The best shape of cluster for the infinite-U Hubbard model on the square lattice of plaquettes at n = 1/4

Spin-½ electrons move on an infinite two-dimensional lattice with sites A, B, C and D in each cell, and the operators c are projected so that no site is doubly occupied. Each cell's bonds, with the far end's cell offset in brackets, are of two types:
  α (in plaquettes): A–B, A–C, B–D, C–D, with t = 1
  β (between plaquettes): B–A(1,0), D–C(1,0), C–A(0,1), D–B(0,1), with t = 0.3
Each site has four bonds.

  H = −Σ_bonds t T_ij,

with T_ij = Σ_σ (c†_iσ c_jσ + h.c.) and n_i = n_i↑ + n_i↓. There are n = 1/4 electrons per site, or 1 per cell, and e is the ground-state energy per site.

Which of these clusters of six sites gives the highest lower bound on e? Sites are named by position, so B10 is site B of cell (1,0).
  (a) B01 D01 B02 C10 A11 A12
  (b) B01 C10 A11 B11 D11 A21
  (c) A01 B01 C10 A11 B11 C11
  (d) B00 C00 D00 B01 C10 A11
  (e) B00 D00 A01 B01 A10 C10
  (f) A00 B00 C00 D00 B01 C10
  (g) A00 B00 C00 D00 A01 C01
  (h) B00 D00 B01 A10 C10 A11
  (i) A00 B00 C00 D00 A01 B01

Bounds are rounded outwards (lower ones down, upper ones up). Gaps come from the printed numbers.

Averaging a ground state over the lattice's symmetries keeps its energy and gives equivalent terms equal means. All sites are equivalent. So if a cluster operator h has the same total coefficient, for each type of term, as one cell of H − μ Σ n_i, then 4e − μ = ⟨h⟩, which is at least the lowest level λ of h over all sectors of particle number and Sᶻ. Each bound has its own best μ, and a cluster's means refer to a mixture of the lowest states of h with the right density. A cell has four α bonds and four β bonds, so with the sites numbered as listed, equal weights are:
cluster | bonds | shape | weight of a bond (α, β) | of a site
(a) | α 12, β 15 23 36 45 | path | 4, 1 | 2/3
(b) | α 34 45, β 13 23 46 | tree | 2, 4/3 | 2/3
(c) | α 12 45 46, β 24 34 | tree | 4/3, 2 | 2/3
(d) | α 13 23, β 34 35 46 56 | 4-ring, two dangling sites | 2, 1 | 2/3
(e) | α 12 34 56, β 15 24 26 | 4-ring, two dangling sites | 4/3, 4/3 | 2/3
(f) | α 12 13 24 34, β 45 46 | 4-ring, two dangling sites | 1, 2 | 2/3
(g) | α 12 13 24 34 56, β 35 | 4-ring, two dangling sites | 4/5, 4 | 2/3
(h) | α 12 45, β 14 23 25 36 56 | two 4-rings | 2, 4/5 | 2/3
(i) | α 12 13 24 34 56, β 35 46 | two 4-rings | 4/5, 2 | 2/3

Upper bounds come from trial states. Uncorrelated sites, filled at random, have energy 0. A Fermi sea with one fixed spin direction on each site (a net spin of 0.12 per site) gives e ≤ −0.5113. Separate strips holding 3/4 of the bonds, in matrix-product states of bond dimension 50, give e ≤ −0.5122. A gap is the distance from a lower bound to −0.5122, relative to the energy 0.5122 gained over the uncorrelated sites.

Each bound is at its best μ. N lists the particle numbers in one optimal mixture, with uncertified probabilities.
cluster | equal weights | optimized weights | gap | N | seconds
(a) | −1.0445 | −0.6306 | 23% | 1 (0.50), 2 (0.50) | <0.1
(b) | −0.7772 | −0.6036 | 18% | 1 (0.50), 2 (0.50) | <0.1
(c) | −0.6885 | −0.5988 | 17% | 1 (0.50), 2 (0.50) | <0.1
(d) | −0.7745 | −0.6112 | 19% | 1 (0.50), 2 (0.50) | <0.1
(e) | −0.6183 | −0.6125 | 20% | 1 (0.50), 2 (0.50) | <0.1
(f) | −0.6525 | −0.5822 | 14% | 1 (0.50), 2 (0.50) | <0.1
(g) | −0.6200 | −0.5885 | 15% | 1 (0.50), 2 (0.50) | <0.1
(h) | −0.7893 | −0.6167 | 20% | 1 (0.50), 2 (0.50) | <0.1
(i) | −0.5900 | −0.5812 | 13% | 1 (0.50), 2 (0.50) | <0.1

Cluster (i) is best either way. Reweighting helps (a) most, by 0.4139.

The weights of (a), at μ = −2.3, round to
  h = −4 T_12 − 0.8(T_15 + T_23)/2 − 0.4(T_36 + T_45)/2 + 8.25(n_1 + n_2)/2 + 0.72(n_3 + n_5)/2 + 0.23(n_4 + n_6)/2.
With 0, 1, 2, … electrons the lowest levels are about 0.00, −0.221, −0.223, −0.11, 0.35, 1.05, 9.20. The proved minimum gives e ≥ [−0.2231 − 2.3]/4 ≥ −0.6308. A separate certificate, not shown, has less rounded coefficients, and its own minimum over all particle numbers gives −0.6306.

For (i), at μ = −1.7, h is the sum over rows of the coefficient times the average of the operators.
operators | equal share | mean at equal shares (uncertified) | optimized coefficient, rounded
T_ij on α bonds, total −4:
  T_12 | 1/5 | 0.45 | −0.5
  T_13, T_24 | 2/5 | 0.49 | −1.8
  T_34 | 1/5 | 0.52 | −1.29
  T_56 | 1/5 | 0.38 | −0.41
n_i, total 6.8:
  n_1, n_2 | 1/3 | 0.24 | 1.77
  n_3, n_4 | 1/3 | 0.31 | 3.8
  n_5, n_6 | 1/3 | 0.20 | 1.23
The terms that leave no choice add −1.2(T_35 + T_46)/2.
The levels are about 0.00, −0.625, −0.624, 0.10, 1.14, 3.12, 6.80. The proved minimum gives e ≥ [−0.6254 − 1.7]/4 ≥ −0.5814. A separate certificate with less rounded coefficients gives −0.5812. Equal weights let ⟨T_34⟩ exceed ⟨T_56⟩ by 0.14, and the optimum brings both to about 0.46.

The gap 0.0690 of (i) splits among the terms of H by the difference of their uncertified means:
term | coefficient per site | mean in the bound | in the best trial state | part of the gap
T_ij on α bonds | −1 | 0.459 | 0.488 | −0.029
T_ij on β bonds | −0.3 | 0.409 | 0.081 | 0.098

Two shapes can share H, each adding its own λ. Pairing (i) with (a), (b), (c), (d), (e), (f), (g) or (h) gains nothing at this precision.

Result: −0.5812 ≤ e ≤ −0.5122, a gap of 13%. The lower bound comes from the separate certificate for cluster (i).